Torsional levels of 4-methylphenol

Let φ be the C–C–O–H dihedral angle of 4-methylphenol (SMILES Cc1ccc(O)cc1). In cm⁻¹, on 2π-periodic functions,

H = −F d²/dφ² + V, F = 21, V = 576 − 598 cos 2φ + 22 cos 4φ.

V was fitted to MP2/def2-TZVP energies along a relaxed scan (rms error 0.9 cm⁻¹), and F to the inverse reduced moment of inertia; the rounded numbers define H. Let E₀ < E₁ < … be the levels whose states are even in φ and have period π. Bound the ground level E₀ and the spacings above it, and find what they prove about the shape of 4-methylphenol. All claims are about this model, not about experiment.

Bounds, including derived ones, the tabulated min U and any figure marked "at least", are rounded outwards (lower ones down, upper ones up). Percentages come from the printed numbers.

Between 0° and 90°, V peaks at 90° (1196.0). The well at 0° has V = 0.00 and V″ = 2040.0, so its harmonic quantum is √(2·21·2040.0) = 292.71 and its harmonic ground level 146.36.

For any S(φ), Barta's inequality with exp S gives E₀ ≥ min U, where U = V − 21(S″ + S′²). A cosine series S makes U a polynomial in cos 2φ, whose minimum is checked by Sturm's theorem.

S = 1.63 cos 2φ gives U ≈ 464.4 − 461.1 cos 2φ + 133.6 cos 4φ, with the minimum 131.9 at 15°.

S = 2.183 cos 2φ − 0.1241 cos 4φ gives a U with the minima 141.67 at 0° and 141.64 at 25°.

S = 2.4308 cos 2φ − 0.2216 cos 4φ + 0.0176 cos 6φ gives a U with the minima 142.944 at 10° and 142.957 at 34°.

cosines in S | best min U found | distance to the upper bound 143.335167, relative to the zero-point energy 143 | time
1 | 131.8 | 8.1% | 80 ms
2 | 141.6 | 1.2% | 100 ms
3 | 142.94 | 0.28% | 100 ms
4 | 143.21 | 0.088% | 200 ms
6 | 143.314 | 0.015% | 300 ms
8 | 143.3293 | 0.0041% | 500 ms
12 | 143.3341 | 0.00075% | 0.99 s

Excited levels need another argument. Keep cos mφ for even m ≤ M. Within the omitted waves H ≥ 21m², and only the first 2 of them couple back, so a finite matrix bounds every level from below. That floor passes E₁ only from m ≈ √(684.4/21) = 5.7. The upper ends are Ritz values, and the results after this table use M = 14.

M | E₀ | E₁ | time
6 | [143.25, 143.49] | [676, 693] | 4 ms
8 | [143.3346, 143.3370] | [684.31, 684.66] | 7 ms
10 | [143.335165, 143.335174] | [684.4155, 684.4180] | 5 ms
12 | [143.335166, 143.335167] | [684.416051, 684.416057] | 5 ms
14 | [143.335166, 143.335167] | [684.416052, 684.416053] | 6 ms

In this table Barta's bound with 4 cosines is passed at M = 6. The lowest harmonic level, 146.36, is too high by at least 3.0.

With E₁ in [684.416052, 684.416053], the spacing E₁ − E₀ is 541.08 to 541.09. The same truncation works in the other sectors, where the bounds are subtracted before rounding. Among sin mφ with even m, the lowest level is 279.44 to 279.45 above E₀. Among cos mφ with odd m, the lowest level is 0.0012777 to 0.0012778 above E₀. Among sin mφ with odd m, the lowest level is 279.39 to 279.40 above E₀. E₀ is about 1052.7 below the lowest peak, at 90°.

Gaps and ratios use the printed bounds unless stated. Intermediate decimals and uncertified values are each rounded from full precision.